An exciton on an ionized acceptor in a cavity of radius 4: a lower bound from the local energy, built term by term

Particles 1 and 2 move with masses 1 and 5 and charges −1 and 1, around a fixed particle 3 of charge −1. The distances of 1 and 2 from 3 are a and b, and from each other u. Throughout, ∇² stands for Σ∇ᵢ²/mᵢ and ∇f·∇g for Σ∇ᵢf·∇ᵢg/mᵢ, summed over the moving particles. A hard wall confines them to a ≤ 4 and b ≤ 4. E is the ground-state energy. In units with ħ = 1, in which the Coulomb energy of unit charges at unit distance is 1,
  H = −∇²/2 + V, with V = 1/a − 1/b − 1/u.
A large variational calculation gives E ≈ −2.19127 (computed). The task is to prove a lower bound without a basis set.

The configurations are |a − b| ≤ u ≤ a + b, with a ≤ 4 and b ≤ 4. The cosines of the triangle's angles at 1, 2 and 3 are c₁ = (a² + u² − b²)/(2au), c₂ = (b² + u² − a²)/(2bu) and c = (a² + b² − u²)/(2ab). The lowest state is unique and has no nodes, so it is a function of a, b and u. With Δ = ∇²,
  |∇a|² = 1, |∇b|² = 1/5, |∇u|² = 6/5, ∇a·∇b = 0, ∇a·∇u = c₁, ∇b·∇u = c₂/5, Δa = 2/a, Δb = 2/(5b), Δu = 12/(5u).

The local energy of φ = exp(−S) is
  W = Hφ/φ = V + ΔS/2 − |∇S|²/2.
For any state ψ of this form, integration by parts gives ⟨ψ|H − W|ψ⟩ = ∫|∇ψ − ψ∇φ/φ|²/2 ≥ 0, so E ≥ inf W (Barta's inequality). Here S must be finite inside the region. It may have cusps, but no kink across a surface, which would add a delta function to W. W is concave in the coefficients of S, so optimizing them is a convex problem with one constraint for each configuration, and only a few constraints are active. Adding a multiple of f to S changes W at the rate Δf/2 − ∇S·∇f. It can raise the best bound by at most its coefficient times the sum of these rates, weighted by the active constraints' Lagrange multipliers. Limits are for ε → 0⁺. Where W diverges, the constraint is that its leading coefficient is not negative, and the rates are those of that coefficient. The rates use the printed coefficients. Multipliers and optimized values are only computed. The multipliers add up to 1, apart from those where W diverges, and negligible ones are left out. “Proved” means that W ≥ the bound, with its denominators cleared, was verified rigorously for all configurations by Bernstein subdivision. Proved bounds are rounded down, and the gaps and their percentages come from the bounds and E as printed.

Start with S = αa + βb + γu + δ ln(16 − a²) + η ln(16 − b²), for which
  W = (α + 1)/a + (β − 5)/(5b) + (6γ − 5)/(5u) − 3γ²/5 − 3δ/(16 − a²) − 2δa²/(16 − a²)² − 3η/(5(16 − b²)) − 2ηb²/(5(16 − b²)²) − (α − 2δa/(16 − a²))²/2 − (β − 2ηb/(16 − b²))²/10 − γc₁(α − 2δa/(16 − a²)) − γc₂(β − 2ηb/(16 − b²))/5.
With η = 0, δ = −0.8, γ = 0.84, β = 5 and α = −0.3, E ≥ −3.31 is proved, which leaves a gap of 1.1 to the computed E.
At the optimum, the active constraints are:
  (1) a = 3, b = 3, u = 6 (in line on opposite sides of 3): multiplier 0.58
  (2) a = 1.6, b = 3.3, u = 1.7 (in line on the same side of 3): multiplier 0.42
  (3) a = 2 − ε, b = 4 − ε, u = 2 (particle 2 at the wall, in line on the same side of 3): ε²W → −η²/10 − η/10, multiplier 12
  (4) a = 2 + ε, b = ε, u = 2 (particle 2 at 3, in line on the same side of 3): εW → β/5 − 1, multiplier 5.5
  (5) a = 2, b = 2, u = ε (particles 1 and 2 together): εW → 6γ/5 − 1, multiplier 1.6
Constraint (1) lies on b = a, u = 2a, where
  W = (10α + 2β + 6γ − 5)/(10a) − 3(5δ + η)/(5(16 − a²)) − 2(5δ + η)a²/(5(16 − a²)²) − (α + γ − 2δa/(16 − a²))²/2 − (β + γ − 2ηa/(16 − a²))²/10.

Each new term comes from a scan of simple ones, with constants sized from the variational wave function. Every candidate in turn is added, with all the coefficients roughly optimized, and one is picked by how much of the gap it closes, with a penalty for a long Δf. The other candidates shown are sampled afterwards, favouring those that gain, but leaving out any that beat it or nearly tie. Pairs of the candidates shown are tried too, though some may be skipped. A pair is kept only if it looks clearly better than those tried that include the term picked and have no tiny coefficient. The search also tries dropping a term that it added earlier, or changing any constant in it. These tries are reported only when they are adopted.

Round 1. About 200 candidates are tried for a term ζf, including these:
  f = (b − u)/(5 + a), Δf = 2/(5b(5 + a)) − 12/(5u(5 + a)) − 2(b − u)/(a(5 + a)²) + 2c₁/(5 + a)² + 2(b − u)/(5 + a)³.
  f = u(a − b)/(1 + a + b).
  f = (b − u)/(5 + b + u), Δf = 2/(5b(5 + b + u)) − 12/(5u(5 + b + u)) − 2(b − u)/(5b(5 + b + u)²) − 12(b − u)/(5u(5 + b + u)²) + 2/(5 + b + u)² + 2(7 + 2c₂)(b − u)/(5(5 + b + u)³).
  f = au/(a + u), Δf = 2(6a⁴ + 5a³u − 5ab²u + 5au³ + 5u⁴)/(5au(a + u)³).
  f = u²/(a + b), Δf = 36/(5(a + b)) − 2u²/(a(a + b)²) − 2u²/(5b(a + b)²) − 4u(5c₁ + c₂)/(5(a + b)²) + 12u²/(5(a + b)³).
  f = au/(a + b + u), Δf = (a⁴ + 12a³b − 2a³u + 16a²b² − a²u² − 10ab²u − 5b⁴ + 15b²u² + 10bu³)/(5abu(a + b + u)²).
  f = (a² − b²)/(5 + u), Δf = 24/(5(5 + u)) − 12(a² − b²)/(5u(5 + u)²) − 4ac₁/(5 + u)² + 4bc₂/(5(5 + u)²) + 12(a² − b²)/(5(5 + u)³).
With all the coefficients optimized again:
  f | rates at (1), (2), (3), (4), (5) | weighted sum | best ζ | bound
  (b − u)/(5 + a) | 0.10, −0.029, 0, 0.029, −0.17 | −0.067 | no gain (meaning under about 1% of what is left to gain)
  u(a − b)/(1 + a + b) | 0.20, 0.92, 0, −0.22, 0 | −0.71 | no gain
  (b − u)/(5 + b + u) | 0.031, 0.084, 0, 0.037, −0.22 | −0.095 | −2.0 | −3.24
  au/(a + u) | −0.66, −0.23, 0, 0, 1.2 | 1.4 | 0.79 | −3.13
  u²/(a + b) | −2.4, −0.65, 0, −0.2, 0 | −2.8 | −0.46 | −2.49
  au/(a + b + u) | −0.47, −0.036, 0, −0.05, 0.6 | 0.40 | no gain
  (a² − b²)/(5 + u) | 0.15, 1.8, 0, 0, 0 | 0.84 | 0.84 | −3.14
Keep u²/(a + b), so that S = αa + βb + γu + δ ln(16 − a²) + η ln(16 − b²) + ζu²/(a + b).
With ζ = −0.46, η = 0, δ = −0.8, γ = 0.93, β = 4.6 and α = 0.07, E ≥ −2.5 is proved, which leaves a gap of 0.31.
At the optimum, the active constraints are:
  (1) a = 3.1, b = 0.13, u = 3.05 (66° apart as seen from 3): multiplier 0.56
  (2) a = 1.79, b = 2.36, u = 0.57 (in line on the same side of 3): multiplier 0.44
  (3) a = 2 − ε, b = 4 − ε, u = 2 (particle 2 at the wall, in line on the same side of 3): ε²W → −η²/10 − η/10, multiplier 1.7
  (4) a = 1.11ε, b = 0.11ε, u = ε (both at 3, in line on the same side of 3): the coefficient of 1/ε in W, multiplier 0.083

Round 2. About 200 candidates are tried for a term κf, including these:
  f = (b − u)²/(5 + b + u)³, Δf = 4(b − u)/(5b(5 + b + u)³) − 24(b − u)/(5u(5 + b + u)³) + 2(7 − 2c₂)/(5(5 + b + u)³) − 6(b − u)²/(5b(5 + b + u)⁴) − 36(b − u)²/(5u(5 + b + u)⁴) + 12(b − u)/(5 + b + u)⁴ + 12(7 + 2c₂)(b − u)²/(5(5 + b + u)⁵).
  f = bu/(5 + b + u), Δf = 12b/(5u(5 + b + u)) + 2u/(5b(5 + b + u)) + 2c₂/(5(5 + b + u)) − 2b(12 + c₂)/(5(5 + b + u)²) − 2u(2 + c₂)/(5(5 + b + u)²) + 2bu(7 + 2c₂)/(5(5 + b + u)³).
  f = (a² − b²)²/(0.5 + u), Δf = 48(a² − b²)/(5(0.5 + u)) + 8a²/(0.5 + u) + 8b²/(5(0.5 + u)) − 12(a² − b²)²/(5u(0.5 + u)²) − 8ac₁(a² − b²)/(0.5 + u)² + 8bc₂(a² − b²)/(5(0.5 + u)²) + 12(a² − b²)²/(5(0.5 + u)³).
  f = ln(5 + a² + b²), Δf = 36/(5(5 + a² + b²)) − 4a²/(5 + a² + b²)² − 4b²/(5(5 + a² + b²)²).
  f = (b − u)²/(2 + b + u)³, Δf = 4(b − u)/(5b(2 + b + u)³) − 24(b − u)/(5u(2 + b + u)³) + 2(7 − 2c₂)/(5(2 + b + u)³) − 6(b − u)²/(5b(2 + b + u)⁴) − 36(b − u)²/(5u(2 + b + u)⁴) + 12(b − u)/(2 + b + u)⁴ + 12(7 + 2c₂)(b − u)²/(5(2 + b + u)⁵).
With all the coefficients optimized again:
  f | rates at (1), (2), (3), (4) | weighted sum | best κ | bound
  (b − u)²/(5 + b + u)³ | −0.011, −0.0039, 0, 0 | −0.0079 | −8.6 | −2.464
  bu/(5 + b + u) | 0.18, 0.068, 0, 0 | 0.13 | 0.11 | −2.481
  (a² − b²)²/(0.5 + u) | −22, −41, 0, 0 | −30 | −0.0052 | −2.423
  ln(5 + a² + b²) | −0.42, −0.025, 0, 0 | −0.25 | −0.85 | −2.359
  (b − u)²/(2 + b + u)³ | −0.042, 0.00076, 0, 0 | −0.023 | −0.56 | −2.482
Keep ln(5 + a² + b²), so that S = αa + βb + γu + δ ln(16 − a²) + η ln(16 − b²) + ζu²/(a + b) + κ ln(5 + a² + b²).
With κ = −0.9, ζ = −0.43, η = 0, δ = −0.9, γ = 0.94, β = 4.66 and α = 0.2, E ≥ −2.363 is proved, which leaves a gap of 0.17.
At the optimum, the active constraints are:
  (1) a = 1.65, b = 0.16, u = 1.63 (80° apart as seen from 3): multiplier 0.61
  (2) a = 2.56, b = 0.26, u = 2.67 (112° apart as seen from 3): multiplier 0.27
  (3) a = 1.5, b = 1.9, u = 0.4 (in line on the same side of 3): multiplier 0.11
  (4) a = 3.8, b = 3.4, u = 0.4 (in line on the same side of 3): multiplier 0.01
  (5) a = 2 − ε, b = 4 − ε, u = 2 (particle 2 at the wall, in line on the same side of 3): ε²W → −η²/10 − η/10, multiplier 0.24

Round 3. About 190 candidates are tried for a term νf, including these:
  f = (u − a)²/(5 + a + u)², Δf = −4(u − a)/(a(5 + a + u)²) + 24(u − a)/(5u(5 + a + u)²) + 2(11 − 10c₁)/(5(5 + a + u)²) − 4(u − a)²/(a(5 + a + u)³) − 24(u − a)²/(5u(5 + a + u)³) − 8(u − a)/(5(5 + a + u)³) + 6(11 + 10c₁)(u − a)²/(5(5 + a + u)⁴).
  f = ln(5 + u²), Δf = 36/(5(5 + u²)) − 24u²/(5(5 + u²)²).
  f = (u − a)²/(5 + a + u)³.
  f = ln(1 + a + b), Δf = 2/(a(1 + a + b)) + 2/(5b(1 + a + b)) − 6/(5(1 + a + b)²).
  f = ln(1 + (b − u)²), Δf = 4(b − u)/(5b(1 + (b − u)²)) − 24(b − u)/(5u(1 + (b − u)²)) + 2(7 − 2c₂)/(5(1 + (b − u)²)) + 4(2c₂ − 7)(b − u)²/(5(1 + (b − u)²)²).
  f = ab, Δf = 2a/(5b) + 2b/a.
  f = ln(10 + u²), Δf = 36/(5(10 + u²)) − 24u²/(5(10 + u²)²).
With all the coefficients optimized again:
  f | rates at (1), (2), (3), (4), (5) | weighted sum | best ν | bound
  (u − a)²/(5 + a + u)² | 0.0030, 0.0010, 0.075, −0.057, 0 | 0.0098 | 1.2 | −2.351
  ln(5 + u²) | 0.144, −0.387, 0.416, −0.0211, 0 | 0.029 | no gain
  (u − a)²/(5 + a + u)³ | 0.00036, 0.00010, 0.0098, 0.0068, 0 | 0.0014 | 11 | −2.349
  ln(1 + a + b) | 0.034, −0.21, 0.064, −0.70, 0 | −0.036 | −0.082 | −2.357
  ln(1 + (b − u)²) | −0.20, −0.55, −2.2, 0.39, 0 | −0.51 | −0.11 | −2.321
  ab | 0.434, −0.730, 1.17, −19.5, 0 | 0.0013 | no gain
  ln(10 + u²) | 0.113, −0.250, 0.215, −0.00712, 0 | 0.025 | no gain
Keep ln(1 + (b − u)²), so that S = αa + βb + γu + δ ln(16 − a²) + η ln(16 − b²) + ζu²/(a + b) + κ ln(5 + a² + b²) + ν ln(1 + (b − u)²).
With ν = −0.1, κ = −0.6, ζ = −0.35, η = 0, δ = −0.9, γ = 0.84, β = 4.68 and α = 0.12, E ≥ −2.325 is proved, which leaves a gap of 0.13.
At the optimum, the active constraints are:
  (1) a = 2.61, b = 0.32, u = 2.85 (136° apart as seen from 3): multiplier 0.632
  (2) a = 0.85, b = 0.1, u = 0.75 (in line on the same side of 3): multiplier 0.3
  (3) a = 1.7, b = 2.2, u = 0.5 (in line on the same side of 3): multiplier 0.05
  (4) a = 3, b = 3, u = 3 (60° apart as seen from 3): multiplier 0.01
  (5) a = 3.8, b = 3.4, u = 0.4 (in line on the same side of 3): multiplier 0.008
  (6) a = 2 − ε, b = 4 − ε, u = 2 (particle 2 at the wall, in line on the same side of 3): ε²W → −η²/10 − η/10, multiplier 0.24
  (7) a = ε, b = ε, u = ε² (both at 3, in the same direction from 3): ε²W → 6γ/5 − 1, multiplier 0.059

Round 4. About 190 candidates are tried for a term τf, including these:
  f = a²/(2 + b + u), Δf = 6/(2 + b + u) − 2a²/(5b(2 + b + u)²) − 12a²/(5u(2 + b + u)²) − 4ac₁/(2 + b + u)² + 2a²(7 + 2c₂)/(5(2 + b + u)³).
  f = ln(1 + b + u), Δf = 2/(5b(1 + b + u)) + 12/(5u(1 + b + u)) − (7 + 2c₂)/(5(1 + b + u)²).
  f = a²b², Δf = 6a²/5 + 6b².
  f = (a² − b²)/(5 + u).
  f = (a² − b²)/(2 + u), Δf = 24/(5(2 + u)) − 12(a² − b²)/(5u(2 + u)²) − 4ac₁/(2 + u)² + 4bc₂/(5(2 + u)²) + 12(a² − b²)/(5(2 + u)³).
With all the coefficients optimized again:
  f | best τ | bound
  a²/(2 + b + u) | 0.24 | −2.296
  ln(1 + b + u) | 0.14 | −2.304
  a²b² | −0.0021 | −2.317
  (a² − b²)/(5 + u) | 0.18 | −2.316
  (a² − b²)/(2 + u) | 0.053 | −2.317
Keep a²/(2 + b + u), so that S = αa + βb + γu + δ ln(16 − a²) + η ln(16 − b²) + ζu²/(a + b) + κ ln(5 + a² + b²) + ν ln(1 + (b − u)²) + τa²/(2 + b + u).
With τ = 0.2, ν = −0.104, κ = −0.6, ζ = −0.35, η = 0, δ = −0.87, γ = 0.89, β = 4.69 and α = −0.068, E ≥ −2.3 is proved, which leaves a gap of 0.11.
At the optimum, the active constraints are:
  (1) a = 2.39, b = 0.22, u = 2.46 (106° apart as seen from 3): multiplier 0.41
  (2) a = 1.23, b = 0.17, u = 1.19 (73° apart as seen from 3): multiplier 0.39
  (3) a = 2.6, b = 3.5, u = 3.6 (71° apart as seen from 3): multiplier 0.13
  (4) a = 1.5, b = 2.2, u = 0.7 (in line on the same side of 3): multiplier 0.05
  (5) a = 3.76, b = 3.61, u = 0.15 (in line on the same side of 3): multiplier 0.02
  (6) a = 2 − ε, b = 4 − ε, u = 2 (particle 2 at the wall, in line on the same side of 3): ε²W → −η²/10 − η/10, multiplier 2
  (7) a = 4 − ε + 0.0003ε², b = 0.0003ε², u = 4 − ε (particle 2 at 3, particle 1 at the wall, in line on the same side of 3): ε²W → −δ²/2 + 2000β/3 − δ/2 − 2000ζ/3 − 16000ν/51 − 8000τ/27 − 10000/3, multiplier 0.00023
  (8) a = 4 − ε, b = 4 − ε − 0.0007ε², u = 0.0007ε² (particles 1 and 2 together, both at the wall): ε²W → −δ²/2 − η²/10 + 12000γ/7 − δ/2 − η/10 − 96000ν/119 − 16000τ/21 − 10000/7, multiplier 0.0000031

Round 5. About 180 candidates are tried for a term ξf, including these:
  f = b/(10 + a + u), Δf = 2/(5b(10 + a + u)) − 2b/(a(10 + a + u)²) − 12b/(5u(10 + a + u)²) − 2c₂/(5(10 + a + u)²) + 2b(11 + 10c₁)/(5(10 + a + u)³).
  f = a²u, Δf = 12a²/(5u) + 6u + 4ac₁.
  f = b³, Δf = 12b/5.
  f = a²b².
  f = ab.
With all the coefficients optimized again:
  f | best ξ | bound
  b/(10 + a + u) | no gain
  a²u | 0.0013 | −2.294
  b³ | −0.041 | −2.282
  a²b² | −0.0016 | −2.288
  ab | no gain
Keep b³, so that S = αa + βb + γu + δ ln(16 − a²) + η ln(16 − b²) + ζu²/(a + b) + κ ln(5 + a² + b²) + ν ln(1 + (b − u)²) + τa²/(2 + b + u) + ξb³.
With ξ = −0.04, τ = 0.3, ν = −0.1, κ = −0.46, ζ = −0.37, η = −0.5, δ = −0.9, γ = 0.92, β = 4.72 and α = −0.227, E ≥ −2.285 is proved, which leaves a gap of 0.094.
At the optimum, the active constraints are:
  (1) a = 2.44, b = 0.29, u = 2.53 (105° apart as seen from 3): multiplier 0.655
  (2) a = 1.11, b = 0.23, u = 1.07 (74° apart as seen from 3): multiplier 0.34
  (3) a = 3.84, b = 3.62, u = 0.22 (in line on the same side of 3): multiplier 0.005
  (4) a = 1.2ε, b = 0.2ε, u = ε (both at 3, in line on the same side of 3): εW → 5α/6 + β + 6γ/5 + 2587ζ/2058 − 31/6, multiplier 0.071
  (5) a = 4 − ε + 0.0004ε², b = 0.0004ε², u = 4 − ε (particle 2 at 3, particle 1 at the wall, in line on the same side of 3): ε²W → −δ²/2 + 500β − δ/2 − 500ζ − 4000ν/17 − 2000τ/9 − 2500, multiplier 0.00038
  (6) a = 4 − ε, b = 4 − ε − 0.0007ε², u = 0.0007ε² (particles 1 and 2 together, both at the wall): ε²W → −δ²/2 − η²/10 + 12000γ/7 − δ/2 − η/10 − 96000ν/119 − 16000τ/21 − 10000/7, multiplier 0.000037

Round 6. About 180 candidates are tried for a term θf, including these:
  f = ln(5 + b² + u²), Δf = 2(105 + 2a² + 17b² + 7u²)/(5(5 + b² + u²)²).
  f = ln(10 + a² + b² + u²), Δf = 12(60 + 3a² + 7b² + 2u²)/(5(10 + a² + b² + u²)²).
  f = ln(3 + a² + b² + u²), Δf = 12(18 + 3a² + 7b² + 2u²)/(5(3 + a² + b² + u²)²).
  f = (a² − b²)², Δf = 88a²/5 − 8b².
With all the coefficients optimized again:
  f | rates at (1), (2), (3), (4), (5), (6) | weighted sum | best θ | bound
  ln(5 + b² + u²) | −0.28, 0.41, −0.18, 0, 0, 0 | −0.045 | −0.56 | −2.266
  ln(10 + a² + b² + u²) | −0.21, 0.35, −1.3, 0, 0, 0 | −0.025 | −0.55 | −2.273
  ln(3 + a² + b² + u²) | −0.37, 0.62, −1.6, 0, 0, 0 | −0.040 | −0.044 | −2.280
  (a² − b²)² | 18, 9.7, −68, 0, 0, 0 | 15 | 0.00038 | −2.278
Keep ln(5 + b² + u²), so that S = αa + βb + γu + δ ln(16 − a²) + η ln(16 − b²) + ζu²/(a + b) + κ ln(5 + a² + b²) + ν ln(1 + (b − u)²) + τa²/(2 + b + u) + ξb³ + θ ln(5 + b² + u²).
With θ = −0.6, ξ = −0.07, τ = 0.13, ν = −0.1, κ = 0.4, ζ = −0.22, η = 0, δ = −0.96, γ = 0.85, β = 4.791 and α = −0.327, E ≥ −2.27 is proved, which leaves a gap of 0.079.

In all, S = −0.327a + 4.791b + 0.85u − 0.96 ln(16 − a²) − 0.22u²/(a + b) + 0.4 ln(5 + a² + b²) − 0.1 ln(1 + (b − u)²) + 0.13a²/(2 + b + u) − 0.07b³ − 0.6 ln(5 + b² + u²)
gives E ≥ −2.27. The gap is 7.0% of the first one. Optimized, all the terms give −2.266, and leaving out one that was added earlier would give:
  without u²/(a + b): −2.311
  without ln(5 + a² + b²): −2.271
  without ln(1 + (b − u)²): −2.289
  without a²/(2 + b + u): −2.280
  without b³: −2.295